Blume–Capel model on the three-layer fcc(111) film, with J₁, J₁′, J₁″ and D

The infinite three-layer fcc(111) film consists of the integer points (x, y, z) with x − y ≡ z mod 3 and z = 0, 2 (type A) or 1 (type B), with metric R² = x² + xy + y² + 2z². Each site has a spin S = 0 or ±1, and H = Σ J SᵢSⱼ + Σ D Sᵢ², counting each pair once, with couplings labelled by symmetry class.

class | R² | example | pairs per site
1 | 3 | (0,0,0) to (1,1,0), A–A | 2
1′ | 3 | (0,0,0) to (1,0,1), A–B | 2
1″ | 3 | (1,0,1) to (0,2,1), B–B | 1

Bound the ground-state energy per site, E₀, for (J₁, J₁′, J₁″, D) = (6, −1, −2, 5), (3, −3, −3, −1) and (−5, 2, 4, −1).

With spatial averages Q = ⟨S²⟩ and C = ⟨SᵢSⱼ⟩, the energy per site is E = 2J₁C₁ + 2J₁′C₁′ + J₁″C₁″ + (2/3)DQ_A + (1/3)DQ_B. An inequality that holds in every state of a small cluster can be averaged over all the cluster's symmetry images. That makes it a linear constraint on these moments in any configuration, periodic or not. Below, a, b, c, … are the values on a cluster's sites, in order, and brackets give the classes of their pairs. Each step adds a constraint that the last optimum violates, and minimizes E again. The steps were picked from a wider search, with the final certificate known.

For (6, −1, −2, 5), E = (10/3)Q_A + (5/3)Q_B + 12C₁ − 2C₁′ − 2C₁″. Term by term, E ≥ −16 at the moments (Q_A, Q_B, C₁, C₁′, C₁″) = (0, 0, −1, 1, 1).
On the pair a (1,0,1), b (0,2,1) [types BB; in class 1″], the integer N = b−a has ⟨N⟩ = 0 and ⟨N²⟩ = 2Q_B − 2C₁″, so N(N−1) ≥ 0 gives L₁ = Q_B − C₁″ ≥ 0. It was −1 at the last optimum; now linear programming gives E ≥ −43/3 at (0, 1, −1, 1, 1).
On (0,0,0), (1,1,0) [types AA; in class 1], a² + b² + 2ab ≥ 0 in all 3² states, so L₂ = Q_A + C₁ ≥ 0. It was −1; now E ≥ −11 at (1, 1, −1, 1, 1).
On the equilateral triangle a (2,−1,0), b (0,0,0), c (1,1,0) [types AAA; all pairs in class 1], a² + b² + c² + 2ab + 2ac + 2bc ≥ 0 in all 3³ states, so L₃ = Q_A + 2C₁ ≥ 0. It was −1; now E ≥ −5 at (1, 1, −1/2, 1, 1).
On (0,0,0), (1,1,0), (1,0,1) [types AAB; ab in class 1; ac, bc in 1′], ab − ac − bc ≥ −1 in all 3³ states, so L₄ = 1 + C₁ − 2C₁′ ≥ 0. It was −3/2; now E ≥ −7/2 at (1, 1, −1/2, 1/4, 1).
On the sites of L₃, ab + ac + bc ≥ −1 in all 3³ states, so L₅ = 1 + 3C₁ ≥ 0. It was −1/2; now E ≥ −25/9 at (2/3, 1, −1/3, 1/3, 1).
On the regular tetrahedron a (2,−1,0), b (0,0,0), c (1,1,0), d (1,0,1) [types AAAB; ab, ac, bc in 1; ad, bd, cd in 1′], a² + b² + c² + 2ab + 2ac − ad + 2bc − bd − cd ≥ 0 in all 3⁴ states, so L₆ = Q_A + 2C₁ − C₁′ ≥ 0. It was −1/3; now E ≥ −19/9 at (2/3, 1, −1/3, 0, 1).
The certificate is E + 19/9 = (5/3)L₁ + (4/3)L₃ + (16/9)L₅ + 2L₆ + (1/3)(1 − C₁″), in which no term is negative. From above, a search of periodic cells suggests S = −1 where 3x + z ≡ 0, 5 mod 9; S = 0 for 2, 6; otherwise S = +1 (9-site cell). Per cell SᵢSⱼ sums to −6 over 18, 0 over 18 and 9 over 9 pairs, which matches the optimum, so E₀ = −19/9.
Relative to the ordering energy (a uniformly random configuration’s energy minus this one’s), 10/3 + 19/9 = 49/9, the gap went 255%, 224%, 163%, 53%, 26%, 12%, 0, and dropping one constraint reopens it to 31% (L₁), 8.2% (L₃), 16% (L₅) or 12% (L₆). For general couplings the multipliers are D/3 on L₁, (6J₁′ + 2D)/3 on L₃, (6J₁ − 4D)/9 on L₅, −2J₁′ on L₆ and (−3J₁″ − D)/3 on (1 − C₁″). Varying D alone, the proof holds for 3 ≤ D ≤ 6. Below 3 the structure is beaten by S = +1 where 3x + z ≡ 0, 8 mod 9; otherwise S = −1 (9-site cell), with moments (1, 1, −1/3, 1/3, 1). Above 6 it is beaten by S = −1 where 3x + z ≡ 0, 2 mod 9; S = +1 for 3, 8; otherwise S = 0 (9-site cell), with moments (2/3, 0, −1/3, 0, 0).

For (3, −3, −3, −1), E = −(2/3)Q_A − (1/3)Q_B + 6C₁ − 6C₁′ − 3C₁″. With L₁ to L₆, E ≥ −8 at (1, 1, −1/3, 1/3, 1).
The certificate is E + 8 = 3L₄ + L₅ + (2/3)(1 − Q_A) + (1/3)(1 − Q_B) + 3(1 − C₁″). Take S = +1 where 3x + z ≡ 0, 8 mod 9; otherwise S = −1 (9-site cell). Per cell SᵢSⱼ sums to −6 over 18, 6 over 18 and 9 over 9 pairs, which matches the optimum, so E₀ = −8.
Relative to the ordering energy, −2/3 + 8 = 22/3, dropping one constraint reopens the gap to 27% (L₄). Dropping just L₅ costs nothing. The simpler choice of S = −1 everywhere has moments (1, 1, 1, 1, 1), so the certificate's nonzero term is L₅ = 4, and it lies 4 above the lower bound.

For (−5, 2, 4, −1), E = −(2/3)Q_A − (1/3)Q_B − 10C₁ + 4C₁′ + 4C₁″. With L₁ to L₆, E ≥ −19 at (1, 1, 1, −1, −1).
On (0,0,0), (0,−1,1), (1,0,1) [types ABB; ab, ac in 1′; bc in 1″], ab + ac + bc ≥ −1 in all 3³ states, so L₇ = 1 + 2C₁′ + C₁″ ≥ 0. It was −2; now E ≥ −15 at (1, 1, 1, 0, −1).
On (1,0,1), (2,1,1), (0,2,1) [types BBB; all pairs in class 1″], ab + ac + bc ≥ −1 in all 3³ states, so L₈ = 1 + 3C₁″ ≥ 0. It was −2; now E ≥ −41/3 at (1, 1, 1, −1/3, −1/3).
The certificate is E + 41/3 = 2L₇ + (2/3)L₈ + (2/3)(1 − Q_A) + (1/3)(1 − Q_B) + 10(1 − C₁). Take S = +1 where 3x + z ≡ 1, 4 mod 9; otherwise S = −1 (9-site cell). Per cell SᵢSⱼ sums to 18 over 18, −6 over 18 and −3 over 9 pairs, which matches the optimum, so E₀ = −41/3.
Relative to the ordering energy, −2/3 + 41/3 = 13, the gap went 41%, 10%, 0, and dropping one constraint reopens it to 21% (L₇) or 10% (L₈). As C₁′ = −1/3 + (1/2)L₇ − (1/6)L₈, any configuration within ε of E₀ has −1/3 − (1/4)ε ≤ C₁′ ≤ −1/3 + (1/4)ε.

The searches whose results were kept took 0.08 s, with candidate clusters and inequalities already listed.